The best shape of cluster for the Hubbard model on the Cairo pentagonal lattice at n = 5/3

Spin-½ electrons move on an infinite two-dimensional lattice with sites A, B, C, D, E and F in each cell. Each cell's bonds, with the far end's cell offset in brackets, are of two types:
  α: A–C, A–E, B–D, B–E, B–F(1,0), D–A(1,0), B–C(0,1), F–A(0,1)
  β: C–D, E–F
Coordination numbers are 4 for A and B, and 3 for C, D, E and F.

  H = −Σ_bonds t T_ij + Σ_sites U d_i,

with T_ij = Σ_σ (c†_iσ c_jσ + h.c.), n_i = n_i↑ + n_i↓ and d_i = n_i↑ n_i↓. Here t = 1 and U = 10. There are n = 5/3 electrons per site, or 10 per cell, and e is the ground-state energy per site.

Which of these clusters of six sites gives the highest lower bound on e? Sites are named by position, so B10 is site B of cell (1,0).
  (a) A00 B00 C00 D00 A01 C01
  (b) B00 E00 B01 C01 D01 A11
  (c) A01 C01 D01 E01 F10 A11
  (d) B00 C00 D00 E00 F00 C01
  (e) B01 C01 D01 E01 F10 A11
  (f) B00 C00 D00 E00 C01 F10
  (g) A00 B00 C00 D00 E00 C01
  (h) A00 B00 C00 D00 E00 A10
  (i) A00 B00 C00 D00 E00 F00

Bounds are rounded outwards (lower ones down, upper ones up). Gaps come from the printed numbers.

Averaging a ground state over the lattice's symmetries keeps its energy and gives equivalent terms equal means. The equivalent sites are A ~ B and C ~ D ~ E ~ F. So if a cluster operator h has the same total coefficient, for each type of term, as one cell of H − μ Σ n_i, then 6e − 10μ = ⟨h⟩, which is at least the lowest level λ of h over all sectors of particle number and Sᶻ. Each bound has its own best μ, and a cluster's means refer to a mixture of the lowest states of h with the right density. A cell has eight α bonds and two β bonds, so with the sites numbered as listed, equal weights are:
cluster | bonds | shape | weight of a bond (α, β) | of a site (A, C)
(a) | α 13 24 26 56, β 34 | path | 2, 2 | 2/3, 4/3
(b) | α 12 14 35 56, β 45 | tree | 2, 2 | 2/3, 4/3
(c) | α 12 14 36 56, β 23 | path | 2, 2 | 1, 1
(d) | α 13 14 16, β 23 45 | tree | 8/3, 1 | 2, 4/5
(e) | α 13 14 36 56, β 23 | tree | 2, 2 | 1, 1
(f) | α 13 14 15 16, β 23 | tree | 2, 2 | 2, 4/5
(g) | α 13 15 24 25 26, β 34 | 5-ring, one dangling site | 8/5, 2 | 1, 1
(h) | α 13 15 24 25 46, β 34 | 5-ring, one dangling site | 8/5, 2 | 2/3, 4/3
(i) | α 13 15 24 25, β 34 56 | 5-ring, one dangling site | 2, 1 | 1, 1

Upper bounds come from trial states. Uncorrelated sites, filled at random so as to minimize just the on-site terms, have energy 20/3. A Hartree–Fock state (local spins up to 0.19, a net spin of 0.17 per site) gives e ≤ 5.9276. Separate strips holding 9/10 of the bonds, in matrix-product states of bond dimension 50, give e ≤ 5.9673. A gap is the distance from a lower bound to 5.9276, relative to the energy 20/3 − 5.9276 ≈ 0.7391 gained over the uncorrelated sites.

Each bound is at its best μ. N lists the particle numbers in one optimal mixture, with uncertified probabilities.
cluster | equal weights | optimized weights | gap | N | seconds
(a) | 5.6217 | 5.6549 | 37% | 9 (0.05), 10 (0.95) | 0.5
(b) | 5.5833 | 5.6550 | 37% | 9 (0.04), 10 (0.96) | 0.5
(c) | 5.5988 | 5.6346 | 40% | 10 | 0.4
(d) | 5.5761 | 5.6621 | 36% | 10 (0.91), 11 (0.09) | 0.4
(e) | 5.5695 | 5.6634 | 36% | 10 | 0.5
(f) | 5.6311 | 5.6686 | 35% | 10 (0.93), 11 (0.07) | 0.5
(g) | 5.6977 | 5.7658 | 22% | 10 (0.996), others (0.004) | 0.5
(h) | 5.7144 | 5.7676 | 22% | 9 (0.09), 10 (0.91) | 0.5
(i) | 5.6663 | 5.7669 | 22% | 10 (0.998), others (0.002) | 0.5

Cluster (h) is best either way. Here a cluster with more bonds always gives the better optimized bound. Reweighting helps (i) most, by 0.1006.

The weights of (c), at μ = 12.15, round to
  h = −6.03(T_12 + T_36)/2 − 1.97(T_14 + T_56)/2 − 2 T_23 + 20(d_1 + d_6)/2 + 36.28(d_2 + d_3)/2 + 3.72(d_4 + d_5)/2 − 24.3(n_1 + n_6)/2 − 43.99(n_2 + n_3)/2 − 4.61(n_4 + n_5)/2.
With 0, 1, 2, … electrons the lowest levels are about 0.00, −24.72, −46.57, −60.44, −73.73, −78.60, −82.32, −84.84, −86.95, −87.49, −87.692, −87.09, −85.80. The proved minimum gives e ≥ [−87.6923 + 12.15 × 10]/6 ≥ 5.6346.

For (h), at μ = 12.12, h is the sum over rows of the coefficient times the average of the operators.
operators | equal share | mean at equal shares (uncertified) | optimized coefficient, rounded
T_ij on α bonds, total −8:
  T_13 | 1/5 | 0.59 | −1.52
  T_15 | 1/5 | 0.66 | −1.26
  T_24 | 1/5 | 0.59 | −2.57
  T_25 | 1/5 | 0.57 | −1.7
  T_46 | 1/5 | 0.49 | −0.95
d_i on A and B, total 20:
  d_1 | 1/3 | 0.53 | −0.54
  d_2 | 1/3 | 0.61 | 9.65
  d_6 | 1/3 | 0.85 | 10.89
d_i on C, D, E and F, total 40:
  d_3 | 1/3 | 0.71 | 8.2
  d_4 | 1/3 | 0.61 | 32.28
  d_5 | 1/3 | 0.69 | −0.48
n_i on A and B, total −24.24:
  n_1 | 1/3 | 1.53 | −1.37
  n_2 | 1/3 | 1.61 | −12.05
  n_6 | 1/3 | 1.85 | −10.82
n_i on C, D, E and F, total −48.48:
  n_3 | 1/3 | 1.71 | −10.52
  n_4 | 1/3 | 1.61 | −35.88
  n_5 | 1/3 | 1.69 | −2.08
The terms that leave no choice add −2 T_34.
The levels are about 0.00, −36.34, −50.54, −61.37, −72.02, −77.41, −81.49, −85.08, −86.52, −86.598, −86.597, −86.49, −85.44. The proved minimum gives e ≥ [−86.5981 + 12.12 × 10]/6 ≥ 5.7669. A separate certificate, not shown, has less rounded coefficients, and its own minimum over all particle numbers gives 5.7676. Equal weights let ⟨n_6⟩ exceed ⟨n_1⟩ by 0.32, and the optimum brings both to about 1.61.

The gap 0.1600 of (h) splits among the terms of H by the difference of their uncertified means:
term | coefficient per site | mean in the bound | in the best trial state | part of the gap
T_ij on α bonds | −4/3 | 0.5697 | 0.4416 | 0.171
T_ij on β bonds | −1/3 | 0.4315 | 0.4508 | −0.006
d_i on A and B | 10/3 | 0.6098 | 0.6132 | 0.011
d_i on C, D, E and F | 20/3 | 0.6958 | 0.6934 | −0.016

Two shapes can share H, each adding its own λ. Pairing (h) with (g) gives 5.7685, and pairing it with (a), (b), (c), (d), (e), (f) or (i) gains nothing at this precision.

Result: 5.7685 ≤ e ≤ 5.9276, a gap of 22%. The lower bound comes from pairing (h) with (g), by a separate certificate that is not shown.

With U tripled, the optimized bounds become (a) 19.0169, (b) 19.0166, (c) 18.9877, (d) 19.0356, (e) 19.0374, (f) 19.0476, (g) 19.1023, (h) 19.1049 and (i) 19.1048, so now (h) and (i) tie for best (to within 0.0001).